Shifting the density of three strictly correlated dipoles on 9 sites of a square lattice

A finite lattice model has three dipoles, at most one per site. The sites are A (0,0), B (1,0), C (1,1), D (1,2), E (3,0), F (4,0), G (3,1), H (4,1), J (3,2):

  A B   E F
    C   G H
    D   J

The dipolar pair energy 400/r³ is rounded to w = 400, 141, 50, 36, 18, 15, 13, 9, 6, 6 at squared distances r² = 1, 2, 4, 5, 8, 9, 10, 13, 16, 17. For 0 ≤ x ≤ 0.9 the mean occupations are ρ = A 0.1, B 0.1, C x, D x, E 1 − x, F 0.3, G 0.9 − x, H 0.3, J 0.3. A plan is a mixture of configurations (lists of occupied sites) with these means, and V(x) is the least mean repulsion of any plan.

The pair energies are
    B   C   D  E   F   G   H   J
A 400 141  36 15   6  13   6   9
B     400  50 50  15  36  13  18
C         400 36  13  50  15  36
D             18   9  36  13  50
E                400 400 141  50
F                    141 400  36
G                        400 400
H                            141

Lower bounds. For a potential u on the sites, let c be the least of repulsion minus summed u over the 84 configurations. Averaging over a plan gives V(x) ≥ c + Σ u_i ρ_i(x), a line of slope u_C + u_D − u_E − u_G. Each u below is optimal at the stated x, and a configuration that attains c is in brackets.
1. At x = 0, u = (0, 58, 58, 26, 807, 513, 1031, 513, 422) has c = 428 − 1838 = −1410 (AEG) and Σuρ = 2175.1 − 1754x, so V ≥ 765.1 − 1754x.
2. At x = 0.9, u = (101, 124, 492, 401, 32, 0, 54, 6, 64) has c = 186 − 657 = −471 (ACJ) and Σuρ = 124.1 + 807x, so V ≥ −346.9 + 807x.
3. Lines 1 and 2 cross at x ≈ 0.43, where u = (0, 37, 49, 31, 369, 101, 541, 259, 191) has c = 85 − 572 = −487 (ADG) and Σuρ = 1024.9 − 830x, so V ≥ 537.9 − 830x.
4. Lines 1 and 3 cross at x ≈ 0.25, where u = (0, 46, 58, 26, 795, 513, 653, 359, 198) has c = 428 − 1448 = −1020 (AEG) and Σuρ = 1708.3 − 1364x, so V ≥ 688.3 − 1364x.
5. Lines 2 and 3 cross at x ≈ 0.54, where u = (0, 37, 392, 372, 136, 99, 159, 110, 40) has c = 85 − 531 = −446 (ADG) and Σuρ = 357.5 + 469x, so V ≥ −88.5 + 469x.
6. Lines 1 and 4 cross at x ≈ 0.20, where u = (0, 46, 58, 26, 795, 513, 1031, 513, 422) has c = 428 − 1826 = −1398 (AEG) and Σuρ = 2161.9 − 1742x, so V ≥ 763.9 − 1742x.
7. Lines 3 and 4 cross at x ≈ 0.28, where u = (0, 36, 48, 26, 684, 412, 542, 258, 188) has c = 428 − 1226 = −798 (AEG) and Σuρ = 1432.8 − 1152x, so V ≥ 634.8 − 1152x.
8. Lines 3 and 5 cross at x ≈ 0.48, where u = (0, 37, 53, 35, 138, 101, 255, 204, 136) has c = 85 − 290 = −205 (ADG) and Σuρ = 503.5 − 305x, so V ≥ 298.5 − 305x.
9. Lines 2 and 5 cross at x ≈ 0.76, where u = (0, 37, 389, 390, 37, 5, 57, 11, 53) has c = 85 − 447 = −362 (ADG) and Σuρ = 112.7 + 685x, so V ≥ −249.3 + 685x.
10. Lines 4 and 7 cross at x ≈ 0.25, where u = (0, 46, 58, 26, 704, 422, 562, 268, 198) has c = 428 − 1266 = −838 (AEG) and Σuρ = 1480.8 − 1182x, so V ≥ 642.8 − 1182x.
11. Lines 3 and 7 cross at x ≈ 0.30, where u = (0, 36, 48, 28, 369, 99, 540, 258, 188) has c = 85 − 568 = −483 (ADG) and Σuρ = 1022.1 − 833x, so V ≥ 539.1 − 833x.
12. Lines 3 and 8 cross at x ≈ 0.46, where u = (0, 37, 49, 31, 197, 101, 369, 259, 191) has c = 85 − 400 = −315 (ADG) and Σuρ = 698.1 − 486x, so V ≥ 383.1 − 486x.
13. Lines 5 and 9 cross at x ≈ 0.74, where u = (0, 37, 389, 390, 133, 101, 153, 107, 53) has c = 85 − 543 = −458 (ADG) and Σuρ = 352.7 + 493x, so V ≥ −105.3 + 493x.
14. Lines 8 and 12 cross at x ≈ 0.47, where u = (0, 37, 49, 31, 142, 101, 259, 204, 136) has c = 85 − 290 = −205 (ADG) and Σuρ = 511.1 − 321x, so V ≥ 306.1 − 321x.

Upper bounds. At both ends, and wherever the highest line changes, a plan attains it:
x = 0: 0.3 EFG + 0.2 EGH + 0.2 EGJ + 0.1 AEG + 0.1 BEG + 0.1 EHJ costs 0.3·941 + 0.2·941 + 0.2·850 + 0.1·428 + 0.1·486 + 0.1·332 = 765.1.
Lines 1 and 6, x = 1.2/12 = 0.1: 0.2 EFG + 0.2 EHJ + 0.1 AEG + 0.1 BFG + 0.1 CEG + 0.1 DEG + 0.1 EGH + 0.1 EGJ costs 0.2·941 + 0.2·332 + 0.1·428 + 0.1·192 + 0.1·486 + 0.1·454 + 0.1·941 + 0.1·850 = 589.7.
Lines 6 and 4, x = 75.6/378 = 0.2: 0.3 EHJ + 0.2 DEG + 0.1 AEG + 0.1 BFG + 0.1 CEG + 0.1 CFG + 0.1 EFG costs 0.3·332 + 0.2·454 + 0.1·428 + 0.1·192 + 0.1·486 + 0.1·204 + 0.1·941 = 415.5.
Lines 4 and 10, x = 45.5/182 = 0.25: 0.25 DEG + 0.25 EHJ + 0.15 CFG + 0.1 AEG + 0.1 BFG + 0.05 CEG + 0.05 CEH + 0.05 EFJ costs 0.25·454 + 0.25·332 + 0.15·204 + 0.1·428 + 0.1·192 + 0.05·486 + 0.05·192 + 0.05·486 = 347.3.
Lines 10 and 7, x = 8/30 = 4/15: 4/15 DEG + 7/30 EHJ + 1/6 CFG + 0.1 AEG + 0.1 BFG + 1/15 CEH + 1/30 CEJ + 1/30 EFJ costs (4/15)·454 + (7/30)·332 + (1/6)·204 + 0.1·428 + 0.1·192 + (1/15)·192 + (1/30)·122 + (1/30)·486 = 327.6.
Lines 7 and 11, x = 95.7/319 = 0.3: 0.3 DEG + 0.2 CFG + 0.2 EHJ + 0.1 AEJ + 0.1 BFG + 0.1 CEH costs 0.3·454 + 0.2·204 + 0.2·332 + 0.1·74 + 0.1·192 + 0.1·192 = 289.2.
Lines 11 and 3, x = 1.2/3 = 0.4: 0.2 CEJ + 0.2 CFG + 0.2 DEH + 0.1 ADG + 0.1 BFG + 0.1 DEG + 0.1 EHJ costs 0.2·122 + 0.2·204 + 0.2·172 + 0.1·85 + 0.1·192 + 0.1·454 + 0.1·332 = 205.9.
Lines 3 and 12, x = 154.8/344 = 0.45: 0.25 CEJ + 0.25 DEH + 0.2 CFG + 0.1 ADG + 0.05 BDG + 0.05 BFG + 0.05 DFG + 0.05 EHJ costs 0.25·122 + 0.25·172 + 0.2·204 + 0.1·85 + 0.05·122 + 0.05·192 + 0.05·186 + 0.05·332 = 164.4.
Lines 12 and 14, x = 77/165 = 7/15: 4/15 CEJ + 4/15 DEH + 0.2 CFG + 0.1 ADG + 1/15 DFG + 1/30 BDG + 1/30 BFG + 1/30 BHJ costs (4/15)·122 + (4/15)·172 + 0.2·204 + 0.1·85 + (1/15)·186 + (1/30)·122 + (1/30)·192 + (1/30)·172 = 156.3.
Lines 14 and 8, x = 7.6/16 = 0.475: 0.275 DEH + 0.25 CEJ + 0.225 CFG + 0.1 ADG + 0.05 BDG + 0.05 DFG + 0.025 BFJ + 0.025 BHJ costs 0.275·172 + 0.25·122 + 0.225·204 + 0.1·85 + 0.05·122 + 0.05·186 + 0.025·69 + 0.025·172 = 153.625.
Lines 8 and 5, x = 387/774 = 0.5: 0.3 DEH + 0.2 CEJ + 0.2 CFG + 0.1 ADG + 0.1 BDG + 0.1 CFJ costs 0.3·172 + 0.2·122 + 0.2·204 + 0.1·85 + 0.1·122 + 0.1·85 = 146.
Lines 5 and 13, x = 16.8/24 = 0.7: 0.3 CFJ + 0.2 CDE + 0.2 CDH + 0.1 ADG + 0.1 BDG + 0.1 DEH costs 0.3·85 + 0.2·454 + 0.2·428 + 0.1·85 + 0.1·122 + 0.1·172 = 239.8.
Lines 13 and 9, x = 144/192 = 0.75: 0.25 CDH + 0.25 CFJ + 0.2 CDE + 0.1 ADG + 0.05 BDG + 0.05 BDH + 0.05 CDF + 0.05 DEJ costs 0.25·428 + 0.25·85 + 0.2·454 + 0.1·85 + 0.05·122 + 0.05·76 + 0.05·422 + 0.05·118 = 264.45.
Lines 9 and 2, x = 97.6/122 = 0.8: 0.3 CDH + 0.2 CDE + 0.2 CFJ + 0.1 ADG + 0.1 BDJ + 0.1 CDF costs 0.3·428 + 0.2·454 + 0.2·85 + 0.1·85 + 0.1·118 + 0.1·422 = 298.7.
x = 0.9: 0.3 CDF + 0.3 CDH + 0.1 ACJ + 0.1 BDJ + 0.1 CDE + 0.1 CDJ costs 0.3·422 + 0.3·428 + 0.1·186 + 0.1·118 + 0.1·454 + 0.1·486 = 379.4.
Mixing neighbouring plans attains it in between, so V is exact throughout. Its greatest sag below its end-to-end chord is 408.81, and relative to that the largest gap was 43% with 2 lines, 19% with 3 or 4, 3.4% with 5 to 7, 1.1% with 8, 0.50% with 9 to 11, 0.26% with 12 and 0.030% with 13.

At a kink two potentials are optimal, so their difference stops a combination of counts n from fluctuating:
x | slope | in every optimal plan
0.1 | −1754 → −1742 | n(BE) = 1
0.2 | −1742 → −1364 | 27n(G) + 16n(J) + 11n(H) = 27, and also n(GH) = 1
0.25 | −1364 → −1182 | n(EFGH) = 2
4/15 | −1182 → −1152 | n(AD) − n(EG) = −1
0.3 | −1152 → −833 | 2n(D) − 2n(G) − 313n(F) − 315n(E) = −315, and also n(EF) = 1
0.4 | −833 → −830 | 2n(DJ) + n(F) − n(AE) = 1, and also n(AEF) = 1
0.45 | −830 → −486 | n(EG) = 1
7/15 | −486 → −321 | 2n(G) + n(EHJ) = 2
0.475 | −321 → −305 | n(CD) − n(EG) = 0
0.5 | −305 → 469 | 435n(C) + 433n(D) + 96n(AB) + 94n(EF) + 2n(H) = 529, and also n(CD) = 1
0.7 | 469 → 493 | 21n(D) + 16n(J) + 5n(F) + 3n(AB) − 3n(G) = 21, and also n(DF) = 1
0.75 | 493 → 685 | n(EFGH) = 1
0.8 | 685 → 807 | 54n(C) + 53n(A) + 46n(B) + 8n(DJ) + n(G) = 62, and also n(ABC) = 1
For any bias b between −305 and 469, V(x) − bx is least at x = 0.5.